Confining the equilibrium size of ³Π in two electrons on charges 5/4 and 1

Two electrons move in the continuum around fixed point charges: X(1) and X(2) are a distance R apart. In atomic units Ĥ = h₁ + h₂ + 1/r₁₂ + C/R, with h = −∇²/2 − (5/4)/r_X(1) − 1/r_X(2). Here C/R is the centres' exact repulsion, so C is 1.25. The point group is C∞v, of whose rotations about the z axis only multiples of 45° are used to sort the states. E(R) is the lowest level in ³Π (transforming like x) or ³Φ. Where is its minimum?

Bounds are rounded outwards (lower ones down, upper ones up), and each chord's constant term comes from its rounded slope. Gaps and the percentage come from the printed numbers, and the gaps are rounded up.

At each size, h is replaced by certified lower bounds on its levels, and 1/r₁₂ by the smaller (Q r₁₂ Q)⁻¹ on a set Q of orbital pairs. That is Bazley's lower bound on E, and it also gives a ρ below the next level. A normalized ψ of K correlated Gaussians gives the upper bound λ, with residual r = (Ĥ − λ)ψ. For a shift c that makes Ĥ + c positive, (Ĥ − E)(Ĥ − ρ)/(Ĥ + c) ≥ 0. This weighted form of Temple's inequality puts E within the gap μ(ρ + c)/(ρ − λ) of λ, for a certified μ ≥ ⟨r|(Ĥ + c)⁻¹|r⟩, rounded up far enough to cover the rounding of λ. An uncertified scan with a small basis locates the well and guides the choice of sizes. At R = 2.11, where ρ = −0.848 and c = 4.108:

K | λ | weighted gap
8 | −0.9180 | 0.00994·3.26/0.0700 ≤ 0.4630
16 | −0.9228 | 0.00333·3.26/0.0748 ≤ 0.1452
32 | −0.9242 | 0.000429·3.26/0.0762 ≤ 0.0184
64 | −0.92440 | 7.22×10⁻⁵·3.26/0.07640 ≤ 0.00309
128 | −0.924427 | 1.48×10⁻⁵·3.26/0.076427 ≤ 0.000632
256 | −0.924431 | 3.99×10⁻⁶·3.26/0.076431 ≤ 0.000171

The well's lowest upper bound is U = −0.924431, at R = 2.11. Other sizes, each with its own c, can do with fewer Gaussians where they lie well above that:

R | Bazley | ρ | K | λ | weighted gap | best lower bound L | seconds
0.7 | −0.4107 | −0.332 | 8 | −0.4014 | 0.0129·5.283/0.0694 ≤ 0.9820 | −0.4107 | 7.7
1.4 | −0.8823 | −0.801 | 16 | −0.8788 | 0.00269·3.607/0.0778 ≤ 0.1248 | −0.8823 | 7.5
1.78 | −0.9224 | −0.840 | 128 | −0.918278 | 1.39×10⁻⁵·3.358/0.078278 ≤ 0.000597 | −0.918875 | 14
1.96 | −0.9273 | −0.847 | 256 | −0.923378 | 4.27×10⁻⁶·3.416/0.076378 ≤ 0.000191 | −0.923569 | 36
2.03 | −0.9277 | −0.847 | 256 | −0.924149 | 4.44×10⁻⁶·3.438/0.077149 ≤ 0.000198 | −0.924347 | 46
2.11 | −0.9280 | −0.848 | 256 | −0.924431 | 3.99×10⁻⁶·3.26/0.076431 ≤ 0.000171 | −0.924602 | 39
2.2 | −0.9275 | −0.848 | 256 | −0.924148 | 4.36×10⁻⁶·3.284/0.076148 ≤ 0.000189 | −0.924337 | 40
2.28 | −0.9269 | −0.847 | 256 | −0.923489 | 3.48×10⁻⁶·3.305/0.076489 ≤ 0.000151 | −0.923640 | 38
2.47 | −0.9241 | −0.847 | 256 | −0.920920 | 3.75×10⁻⁶·3.347/0.073920 ≤ 0.000170 | −0.921090 | 37
2.85 | −0.9172 | −0.858 | 128 | −0.914263 | 1.55×10⁻⁵·3.404/0.056263 ≤ 0.000938 | −0.915201 | 14
3.5 | −0.9077 | −0.852 | 64 | −0.90553 | 5.91×10⁻⁵·3.251/0.05353 ≤ 0.00359 | −0.9077 | 9.2
4.3 | −0.9043 | −0.854 | 32 | −0.9018 | 0.000336·3.276/0.0478 ≤ 0.0231 | −0.9043 | 6.9
4.5 | −0.9038 | −0.865 | 32 | −0.9017 | 0.000252·3.278/0.0367 ≤ 0.0226 | −0.9038 | 8.9
4.6 | −0.9036 | −0.866 | 256 | −0.901808 | 2.57×10⁻⁶·3.263/0.035808 ≤ 0.000235 | −0.902043 | 34
4.9 | −0.9036 | −0.865 | 16 | −0.9011 | 0.00132·3.28/0.0361 ≤ 0.1200 | −0.9036 | 6.7
5.9 | −0.9044 | −0.856 | 16 | −0.9022 | 0.000924·3.333/0.0462 ≤ 0.0667 | −0.9044 | 7.7

Scaling lengths by R turns R²Ĥ into a kinetic energy plus R times a fixed potential, so R²E is concave and lies above its chords. Between sizes a and b, R²(E − U) is therefore at least its own chord less |U|(R − a)(b − R). Give each size with L > U the reach w = R√((L − U)/|U|), rounded down. By Cauchy–Schwarz, E stays above U between two sizes whose reaches add up to more than the step between them:

R | L − U | w | w + next w, against the step
0.7 | 0.513731 | 0.521 | 0.819 > 0.7
1.4 | 0.042131 | 0.298 | 0.435 > 0.38
1.78 | 0.005556 | 0.137 | 0.1968 > 0.18
1.96 | 0.000862 | 0.0598 | 0.0791 > 0.07
2.03 | 0.000084 | 0.0193 | —
2.11 | −0.000171 | no reach | —
2.2 | 0.000094 | 0.0221 | 0.0887 > 0.08
2.28 | 0.000791 | 0.0666 | 0.2146 > 0.19
2.47 | 0.003341 | 0.148 | 0.432 > 0.38
2.85 | 0.009230 | 0.284 | 0.754 > 0.65
3.5 | 0.016731 | 0.47 | 1.104 > 0.8
4.3 | 0.020131 | 0.634 | 1.306 > 0.2
4.5 | 0.020631 | 0.672 | 1.387 > 0.1
4.6 | 0.022388 | 0.715 | 1.45 > 0.3
4.9 | 0.020831 | 0.735 | 1.603 > 1
5.9 | 0.020031 | 0.868 | —

For small R, uniting the centres and dropping the electrons' repulsion (1s 2s, charge 9/4) gives E ≥ −3.1640625 + 1.25/R, which is at least −0.67 up to R = 0.5. Its reach there is 0.262, and 0.783 > 0.2 joins it to R = 0.7. Over R ≤ 5.9, then, E is lowest between R = 2.03 and 2.2 (±4.0%), which proves a local minimum. The chords there, rounded down to R²E ≥ 3.988064 − 3.840988R and 4.261933 − 3.970784R, keep E above −0.92484 and −0.92489, so that minimum is in [−0.92489, −0.924431]. E is at least −0.902043 at R = 4.6 and down to −0.9022 or less at 5.9, so a barrier separates the well from the latter size. Scaling a trial function of kinetic energy T from its own size a gives E(R) ≤ T(a/R)² + (λ − T)(a/R). That is weakest between R = 3.5 and 4.3, where T = 0.8746 and 0.8965, and keeps E below −0.893 all the way. So the barrier is between 0.022388 and 0.03189 high. The minimum is at least 0.35636 above separated centres with one 1s electron on a charge 5/4 and one 1s electron on a charge 1 (−25/32 − 1/2 = −1.28125). Bazley's bounds alone first exceed U at R = 1.78 and 2.47, going outwards.